Quantum Max Cut on a graph with 6 vertices and 8 edges

On 6 qubits, hᵢⱼ = (1 − SWAPᵢⱼ)/2 projects on a singlet. Bound the top eigenvalue λ of Σ hᵢⱼ over the 8 edges 1–2, 2–3, 2–4, 2–5, 2–6, 3–4, 4–5, 5–6.

Bounds are rounded outwards (lower ones down, upper ones up). Percentages come from the printed bounds, and the share of λ that the matching achieves is rounded down.

Any state's score bounds λ from below. A maximum cut, {1,3,5,6} | {2,4}, misses 2–4, 5–6, and scores 6/2 as a product state. Singlets on the matching 1–2, 3–4, 5–6 leave 1/4 on the other edges, and score 3 + 5/4 = 4.25.

From above, a star of d edges has Σh ≤ (d+1)/2, so the positive parts of 2⟨h⟩ − 1 form a fractional matching. Its dual, yᵢ + yⱼ ≥ 1 with y = 1 on {2,3,5} (0 elsewhere), gives λ ≤ (8 + 3)/2 = 5.5.

Squares of Hermitian operators are nonnegative, and expand by h² = h and {hᵢⱼ, hᵢₖ} = (hᵢⱼ + hᵢₖ − hⱼₖ)/2. Images are under (3 6)(4 5).
  (4 − 3h₁₂ − (h₂₃ + h₂₆))² = 16 − 12h₁₂ − 5(h₂₃ + h₂₆) − 1.5(h₁₃ + h₁₆) − 0.5h₃₆, weight 18
  (8 − 6h₁₂ − 2(h₂₃ + h₂₆) − (h₂₄ + h₂₅))² = 64 − 42h₁₂ − 18(h₂₃ + h₂₆) − 9.5(h₂₄ + h₂₅) − 6(h₁₃ + h₁₆) − 3(h₁₄ + h₁₅) − (h₃₄ + h₃₅ + h₄₆ + h₅₆) − 2h₃₆ − 0.5h₄₅, weight 1
  (5 − 2h₂₄ − 3(h₃₄ + h₄₅))² = 25 − 10h₂₄ − 13.5(h₃₄ + h₄₅) − 3(h₂₃ + h₂₅) − 4.5h₃₅, weight 10, 2 images
  (3 − 2(h₂₃ + h₂₄ + h₃₄))² = 9 − 6(h₂₃ + h₂₄ + h₃₄), weight 22, 2 images
The weighted sum is ≥ 0, with constant 18×16 + 64 + 2×10×25 + 2×22×9 = 1248. Dropping non-edges, each coefficient of −h should reach 270:
  1–2: 18×12 + 42 = 258, short by 12
  2–3, 2–6: 18×5 + 18 + 10×3 + 22×6 = 270
  2–4, 2–5: 9.5 + 10×10 + 10×3 + 22×6 = 271.5
  3–4, 5–6: 1 + 10×13.5 + 22×6 = 268, short by 2 each
  4–5: 0.5 + 2×10×13.5 = 270.5
Since h ≤ 1, λ ≤ (1248 + 16)/270 < 4.6815.

Diagonalization certifies 4.36602 ≤ λ ≤ 4.36603. Measured from the lower end, the stars are 26% off and these squares 7.2%. At level k of a hierarchy, a semidefinite program finds the best sum of squares of degree-k polynomials in Paulis or swaps:
  Pauli level 1 (9 moments): λ ≤ 5.6484, 29% off
  swap level 1 (34 moments): λ ≤ 4.3866, 0.47% off
  Pauli level 2 (34 moments): λ ≤ 4.36603, <0.001% off
  swap level 2 (43 moments): λ ≤ 4.36603, <0.001% off

Uncertified ⟨h⟩ at swap level 1 (in brackets, the top eigenstate), for one edge of each symmetry class: 0.88 (1.00) on 1–2, 0.37 (0.25) on 2–3, 0.25 (0.25) on 2–4, 0.84 (0.93) on 3–4, 0.58 (0.50) on 4–5. The relaxation puts 4.086 on the 10 pairs within {2…6}, where a total spin ≥ 1/2 allows (5 − 1)(5 + 3)/8 = 4. That constraint alone gives 4.3680, closing 90% of the gap.

Total spin 3 scores 0. For each lower total spin S, the top eigenvalue, and its bound from swap level 1 with ⟨hS²⟩ = S(S+1)⟨h⟩ imposed:
  S = 2, irrep [5,1], dimension 6 − 1 = 5: 3; bound 3.001
  S = 1, irrep [4,2], dimension 15 − 6 = 9: x/2 ≈ 4.207, where x² − 14x + 47 = 0; bound 4.208
  S = 0, irrep [3,3], dimension 20 − 15 = 5: x/2 ≈ 4.366, where x² − 14x + 46 = 0; bound 4.367
Only S = 0 has a bound reaching λ.

By the printed squares alone, the matching achieves 4.25/4.6815 ≥ 90.7% of λ.